Six particles with a Gaussian well in one dimension: the lowest level of each permutation symmetry

Six particles of equal mass move in the one-dimensional continuum at zero total momentum, with H = Σpᵢ²/2m + Σv(rᵢⱼ) over 15 pairs and v(r) = −20 exp(−r²). Units are ħ = m = 1. Functions of their positions are sorted by Young diagrams, from the symmetric [6] to the antisymmetric [1,1,1,1,1,1]. Bound the bottom E of the spectrum for each diagram. Which orderings follow?

Bounds and ranges are rounded outwards (lower ends down, upper ends up). Gaps come from the printed numbers.

Pairs. At zero total momentum H is the sum over pairs of ap² + v with a = 2/6 (Hall–Post), so an even pair is above that operator's lowest even level, and an odd pair above its lowest odd one (0 if there is none). These are at least −17.55 and −12.90. On average, even pairs outnumber odd ones by the diagram's content, Σ(column − row).
Stars. H is also half the sum, over each choice of a central particle, of the others moving independently around it in ap² + v with a = 1/5 (Lévy-Leblond). They must fill its levels as if each column of the diagram were one kind of fermion. Let Fₙ be the sum of the lowest n, and F′ₙ the same for particles that must vanish at the centre, which see each odd level twice. A column of length n then contributes [(6 − n)Fₙ + nF′ₙ₋₁]/2. The lowest states are at or above −18.08, −14.39, −11.02, −8.00, −5.35 and −3.13.
diagram | content | even, odd pairs | pairs: E ≥ | star sum | stars: E ≥
[6] | 15 | 15, 0 | −263.3 | 15 F₁ | −271.2
[5,1] | 9 | 12, 3 | −249.3 | 2 F₂ + F′₁ + 10 F₁ | −260.2
[4,2] | 5 | 10, 5 | −240.0 | 4 F₂ + 2 F′₁ + 5 F₁ | −249.1
[4,1,1] | 3 | 9, 6 | −235.4 | 1.5 F₃ + 1.5 F′₂ + 7.5 F₁ | −244.1
[3,3] | 3 | 9, 6 | −235.4 | 6 F₂ + 3 F′₁ | −238.0
[3,2,1] | 0 | 7.5, 7.5 | −228.4 | 1.5 F₃ + 1.5 F′₂ + 2 F₂ + F′₁ + 2.5 F₁ | −233.0
[3,1,1,1] | −3 | 6, 9 | −221.4 | F₄ + 2 F′₃ + 5 F₁ | −215.5
[2,2,2] | −3 | 6, 9 | −221.4 | 3 F₃ + 3 F′₂ | −216.9
[2,2,1,1] | −5 | 5, 10 | −216.8 | F₄ + 2 F′₃ + 2 F₂ + F′₁ | −204.4
[2,1,1,1,1] | −9 | 3, 12 | −207.5 | 0.5 F₅ + 2.5 F′₄ + 2.5 F₁ | −185.6
[1,1,1,1,1,1] | −15 | 0, 15 | −193.5 | 3 F′₅ | −143.8
Stars beat pairs for [3,1,1,1], [2,2,2], [2,2,1,1], [2,1,1,1,1] and [1,1,1,1,1,1].

Upper bounds come from one determinant for each column, a product that has exactly that symmetry because the columns fill nested sets of oscillator orbitals, the lowest being exp(−r²/2s). With Q quanta, their internal kinetic energy is (Q + 2.5)/2s, and their potential energy is a sum of Talmi integrals Iₖ, the means of v in the densities r²ᵏ exp(−r²/2s). As v is concave in r², any tangent α + λr² lies above it, and that solvable problem bounds E from the same side (envelope theory). The gap to the best lower bound is relative to the size of the lower bound.
diagram | Q | ⟨V⟩ | s | E ≤ | envelope: E ≤ | gap
[6] | 0 | 15I₀ | 0.0713 | −263.1 | −261.9 | 0.076%
[5,1] | 1 | 12I₀ + 3I₁ | 0.0736 | −249.1 | −247.0 | 0.080%
[4,2] | 2 | (39/4)I₀ + (9/2)I₁ + (3/4)I₂ | 0.0756 | −235.3 | −232.3 | 2.0%
[4,1,1] | 3 | (69/8)I₀ + (45/8)I₁ − (9/8)I₂ + (15/8)I₃ | 0.079 | −222.6 | −217.8 | 5.4%
[3,3] | 3 | (33/4)I₀ + (9/2)I₁ + (9/4)I₂ | 0.0776 | −221.9 | −217.8 | 5.7%
[3,2,1] | 4 | (111/16)I₀ + (111/16)I₁ − (27/16)I₂ + (45/16)I₃ | 0.0808 | −209.4 | −203.6 | 8.3%
[3,1,1,1] | 6 | (43/8)I₀ + (595/64)I₁ − (141/16)I₂ + (485/32)I₃ − (175/16)I₄ + (315/64)I₅ | 0.0879 | −185.8 | −175.8 | 14%
[2,2,2] | 6 | (321/64)I₀ + (129/16)I₁ − (81/32)I₂ + (45/16)I₃ + (105/64)I₄ | 0.0859 | −184.6 | −175.8 | 15%
[2,2,1,1] | 7 | (135/32)I₀ + (651/64)I₁ − 9I₂ + (465/32)I₃ − (315/32)I₄ + (315/64)I₅ | 0.0899 | −173.5 | −162.2 | 15%
[2,1,1,1,1] | 10 | a sum up to I₇ | 0.102 | −142.1 | −122.9 | 23%
[1,1,1,1,1,1] | 15 | a sum up to I₉ | 0.128 | −95.9 | −62.5 | 33%

What follows. The bounds order 42 of the 55 pairs of diagrams, through chains of these steps: [6] is below [5,1]; [5,1] is below [4,2], [4,1,1] and [3,3]; [4,2] is below [3,2,1], [3,1,1,1] and [2,2,2]; [4,1,1] and [3,3] are below [3,1,1,1], [2,2,2] and [2,2,1,1]; [3,2,1] is below [2,2,1,1] and [2,1,1,1,1]; [3,1,1,1] is below [2,1,1,1,1] and [1,1,1,1,1,1]; and more. The step from [6] to [5,1] costs between 13.80 and 14.20.